Stability against breakup of K⁺ K⁺ π⁻ μ⁻

Four point charges move in continuous three-dimensional space, with H = Σ pᵢ²/2mᵢ + Σᵢ<ⱼ qᵢqⱼ/rᵢⱼ and ħ = 1. Particles 1 to 4 are K⁺, K⁺, π⁻, μ⁻, with charges +1, +1, −1, −1 and masses 4.672, 4.672, 1.321, 1 in muon masses, so that energies are in muonic hartree. Only Coulomb forces act, and nothing decays. E is the bottom of the spectrum, at zero total momentum, with identical particles symmetric in space. Labels such as 13 name groups of particles. Is there a bound state, and by how much?

All bounds are rounded outwards (lower ones down, upper ones up), with T and the required −V rounded up. Percentages come from the printed numbers and, except the first trial function's, are rounded down.

By the HVZ theorem the continuum starts at the lowest breakup into two fragments. A trial energy proves binding only against lower bounds on those. A fragment with no attraction counts as 0, and a pair with attraction −g/r and ν = 1/mᵢ + 1/mⱼ has −g²/(2ν). Triples are bounded below by a verified local energy (Barta) or by their pairs. Upper bounds come from Gaussians or from their own breakups. Rounded outwards:
13 (K⁺ π⁻), 23: g = 1, ν = 1/4.672 + 1/1.321, energy [−0.51492, −0.51491]
14 (K⁺ μ⁻), 24: g = 1, ν = 1/4.672 + 1, energy [−0.41185, −0.41184]
123 (K⁺ K⁺ π⁻): [−0.55486, −0.55186], at least 7.1% below its pair 13
124 (K⁺ K⁺ μ⁻): [−0.44648, −0.44471], at least 7.9% below its pair 14
134 (K⁺ π⁻ μ⁻), 234: [−0.51646, −0.51491], not shown to be below its pair 13

The breakups, up to symmetry, are:
fragments | their charges | energy
13 + 24 | 0, 0 | [−0.92677, −0.92675]
123 + 4 | +1, −1 | [−0.55486, −0.55186]
134 + 2 | −1, +1 | [−0.51646, −0.51491]
124 + 3 | +1, −1 | [−0.44648, −0.44471]
12 + 34 | +2, −2 | 0
The lowest is 13 + 24.

A first trial function is exp(−Σ aᵢⱼrᵢⱼ²), with a₁₃ = a₂₃ = 0.13, a₁₄ = a₂₄ = 0.079 and the rest zero. Its kinetic energy is (3/2)Σaν ≈ (3/2)(2 × 0.13 × 0.9710 + 2 × 0.079 × 1.214) ≈ 0.666. Each ⟨1/r⟩ is √(8/(πΩ)), where Ω is the pair's resistance in a network of conductances aᵢⱼ: Ω₁₂ = 9.569, Ω₁₃ = Ω₂₃ = 6.238, Ω₁₄ = Ω₂₄ = 8.721, Ω₃₄ = 10.18. The potential energy is 0.5159 − 2 × 0.6389 − 2 × 0.5404 + 0.5001 ≈ −1.343. The total, about −0.677, is 27% short of −0.92677.

Sums of such Gaussians, symmetrized and with every aᵢⱼ locally optimized as a random search adds terms, under a growing cap on their widths, give in ball arithmetic the upper bounds U. Margins are relative, and rounded down.
Gaussians | U | margin below −0.92677 | seconds
1 | −0.792 | −14.6% | 0.03
3 | −0.910 | −1.81% | 0.09
8 | −0.956 | 3.15% | 0.3
20 | −0.97127 | 4.80% | 1.1
60 | −0.97428 | 5.12% | 3.1
200 | −0.97451 | 5.15% | 15

U first passes −0.92677 with eight Gaussians. The system is bound, by at least 0.0477. A separate splitting of H into triples gives E ≥ −1.1313, so the binding energy is at most 0.205.

In the last trial state (⟨1/r⟩ is rounded so as to raise the energy, and ⟨r⟩ is uncertified):
pairs | qᵢqⱼ | ⟨1/r⟩ | ⟨r⟩ | ⟨r⟩ of the pair alone
12 | +1 | 0.47102 | 2.63 | –
13, 23 | −1 | 0.77428 | 2.06 | 1.46
14, 24 | −1 | 0.65156 | 2.35 | 1.82
34 | +1 | 0.43164 | 3.03 | –
Its potential energy is thus V ≤ −1.9490, and its kinetic energy is found to be T ≤ 0.51201/m₁ + 0.51201/m₂ + 0.54014/m₃ + 0.34646/m₄. For other masses the same state, best dilated, gives E ≤ −V²/(4T). That proves binding if it's below each breakup whose fragments don't have opposite charges, since a 1/r tail binds any that do. For example:
change | T | E ≤ | those breakups ≥ | verdict
m₁ × 0.8 | 1.0020 | −0.9477 | −0.9094 (14 + 23) | bound
m₁ × 1.25 | 0.95262 | −0.9968 | −0.9506 (13 + 24) | bound
m₃ × 0.8 | 1.0768 | −0.8819 | −0.8428 (13 + 24) | bound
m₃ × 1.25 | 0.89276 | −1.0637 | −1.0219 (13 + 24) | bound
m₄ × 0.8 | 1.0612 | −0.8948 | −0.8565 (13 + 24) | bound
m₄ × 1.25 | 0.90524 | −1.0490 | −1.0080 (13 + 24) | bound
m₁ and m₂ × 0.8 | 1.0294 | −0.9225 | −0.8825 (13 + 24) | bound
m₁ and m₂ × 1.25 | 0.93070 | −1.0203 | −0.9656 (13 + 24) | bound
At the original masses it's enough that −V ≥ 1.9008 > √(4 × 0.97453 × 0.92677). The repulsions add up to at most 0.9027 and can only raise thresholds, so they could all be 5.3% stronger.

Suppose that only one level of the trial state's symmetry lay below ρ = −0.92677, which isn't proved. With the state's variance of 0.0188 and ρ − U ≥ 0.0477, Temple's inequality would give E ≥ −0.9745191 − 0.0188/0.0477 ≥ −1.369, no better than −1.1313. A further calculation, which weights the residual by the inverse kinetic energy (Lehmann and Goerisch), would give −0.974947. Without the hypothesis, this shows only that some level lies between that value and ρ.